Moment hierarchy for a Kitaev-type model in a field on the star lattice, K = (−1, −1), h = 0.4

Spins 1/2 with Pauli matrices σ = (X, Y, Z) sit on the infinite star lattice (3.12²). Its 2D cell has six sites (A1 to A6), and A6(1,0) is A6 shifted by (1,0) cells. Each cell's nine bonds form two symmetry classes:
class 1, K₁ = −1: x-bonds A1–A2, A3–A4; y-bonds A1–A6, A4–A5; z-bonds A2–A6, A3–A5 (making triangles)
class 2, K₂ = −1: x-bond A5–A6(1,0); y-bond A2–A3; z-bond A1–A4(0,−1) (making dimers)
H = Σ K σᵞᵢσᵞⱼ − h Σ (Xᵢ + Yᵢ + Zᵢ) counts each bond once, with h = 0.4. Here γ is the bond's own axis. Bound the ground-state energy per site, e.

Bounds and proved ranges are rounded outwards (lower ends down, upper ends up), and the levels in the term-by-term sum down. Gaps and percentages come from the printed numbers.

Let k₁, k₂ be the means of ⟨σᵞσᵞ⟩ over each class and m that of ⟨X + Y + Z⟩ over the sites. Then e = −k₁ − 0.5 k₂ − 0.4 m. A symmetry that permutes the bonds' axes permutes X, Y and Z with them, by a rotation that includes time reversal if the permutation is odd. One bond is diagonal in Bell states, with levels 1, 1, −1, −1. X + Y + Z is ±√3. Term by term, e ≥ −(3/2) × 1 − 0.6929 = −2.1929.

Any state bounds e from above. These repeat a unit along the given cell vectors, perhaps with commuting or disjoint gates on top, so that interval arithmetic can evaluate them on the infinite lattice.
optimized unit | repeated by | e ≤
six unentangled spins | (1,0) (0,1) | −1.1928
six spins with 9 commuting gates exp(−iθSᶻSᶻ), one a bond, in local axes | (1,0) (0,1) | −1.2988
one 12-site cluster | (1,0) (1,−2) | −1.2914
two 12-site clusters joined by five 4-site and one 2-site gate | (2,0) (0,2) | −1.3078

The matrix ⟨P†Q⟩ over any list of operators is positive semidefinite in every state. A ground state averaged over symmetries keeps its energy, so entries can be equated under translations and 12 point operations. Optimizing over the remaining entries, or moments, is a semidefinite program, whose dual certificate is verified in interval arithmetic. The list is centred on A1, with 1 included, and reach is the sum of an operator's sites' distances from the centre, in bonds. For example, with A1, A2, A6, A4(0,−1) as sites 0 to 3, the matrix's real part includes
P \ Q | X₀ | X₁ | iY₀ | iY₀Z₃ | iZ₀Y₂
X₀ | 1 | k₁ | −⟨Z₀⟩ | −k₂ | k₁
X₁ | k₁ | 1 | 0 | 0 | 0
iY₀ | −⟨Z₀⟩ | 0 | 1 | ⟨Z₀⟩ | 0
iY₀Z₃ | −k₂ | 0 | ⟨Z₀⟩ | 1 | 0
iZ₀Y₂ | k₁ | 0 | 0 | 0 | 1

rung | operators added (how many) | moments | e ≥ | relative gap to −1.3078 | uncertified k₁, k₂, m | seconds
1 | X, Y, Z to reach 1 (12); H's own bond strings to reach 1 (3) | 31 | −1.3345 | 2.0% | 0.48, 0.51, 1.50 | <0.1
2 | X, Y, Z to reach 3 (42); H's own bond strings to reach 4 (9) | 195 | −1.3277 | 1.5% | 0.48, 0.50, 1.50 | 0.1
3 | other Pauli strings on bonds to reach 2 (32) | 534 | −1.3130 | 0.40% | 0.45, 0.48, 1.56 | 0.4
4 | products of spins two steps apart to reach 2 (54) | 1134 | −1.3106 | 0.21% | 0.44, 0.47, 1.57 | 2
5 | other Pauli strings on bonds to reach 4 (72); three-spin products to reach 2 (81) | 2749 | −1.3093 | 0.11% | 0.44, 0.47, 1.58 | 23
Three-spin products live on connected triples.

Starting from rung 4's −1.3106, each group of operators is either dropped or extended by one shell, and the extensions' gains were used to choose rung 5:
operators | e ≥ if dropped | next reach (how many) | moments | e ≥ if extended
X, Y, Z | −1.3140 | 4 (66) | 1707 | −1.3105
H's own bond strings | −1.3112 | 5 (15) | 1281 | −1.3105
other Pauli strings on bonds | −1.3209 | 3 (64) | 1798 | −1.3098
products of spins two steps apart | −1.3130 | 3 (72) | 1377 | −1.3103
three-spin products | absent | 2 (81) | 1757 | −1.3097
Dropping other Pauli strings on bonds costs most, 0.0103 or 368% of that rung's gap.

Rung 5 raises the −2.1929 found by hand to −1.3093, with a separate certificate that isn't printed. So −1.3093 ≤ e ≤ −1.3078. Diagonalizing 12 sites with periods (1,0) (1,−2) gives an uncertified −1.3095, which the lower bound rules out for the infinite lattice. Minimizing and maximizing a mean under rung 4 and e ≤ −1.3078 bounds it too.
symmetry-averaged mean | rung 5, uncertified | best trial state | proved range
k₁ | 0.441 | 0.438 | 0.410 to 0.474
k₂ | 0.470 | 0.466 | 0.410 to 0.538
m | 1.583 | 1.591 | 1.517 to 1.622

At other values of h, rung 4 and a state with commuting gates, its repeating unit and angles chosen afresh for each row, give these bounds, beside the rung's uncertified means:
h | e ≥ | e ≤ | relative gap | k₁ | k₂ | m
0 | −0.8450 | −0.7204 | 17% | 0.52 | 0.65 | 0.00
0.2 | −1.0119 | −0.9799 | 3.3% | 0.47 | 0.54 | 1.35
0.6 | −1.6328 | −1.6268 | 0.37% | 0.43 | 0.45 | 1.64
0.8 | −1.9636 | −1.9601 | 0.18% | 0.42 | 0.43 | 1.67
1.2 | −2.6372 | −2.6356 | 0.061% | 0.40 | 0.41 | 1.70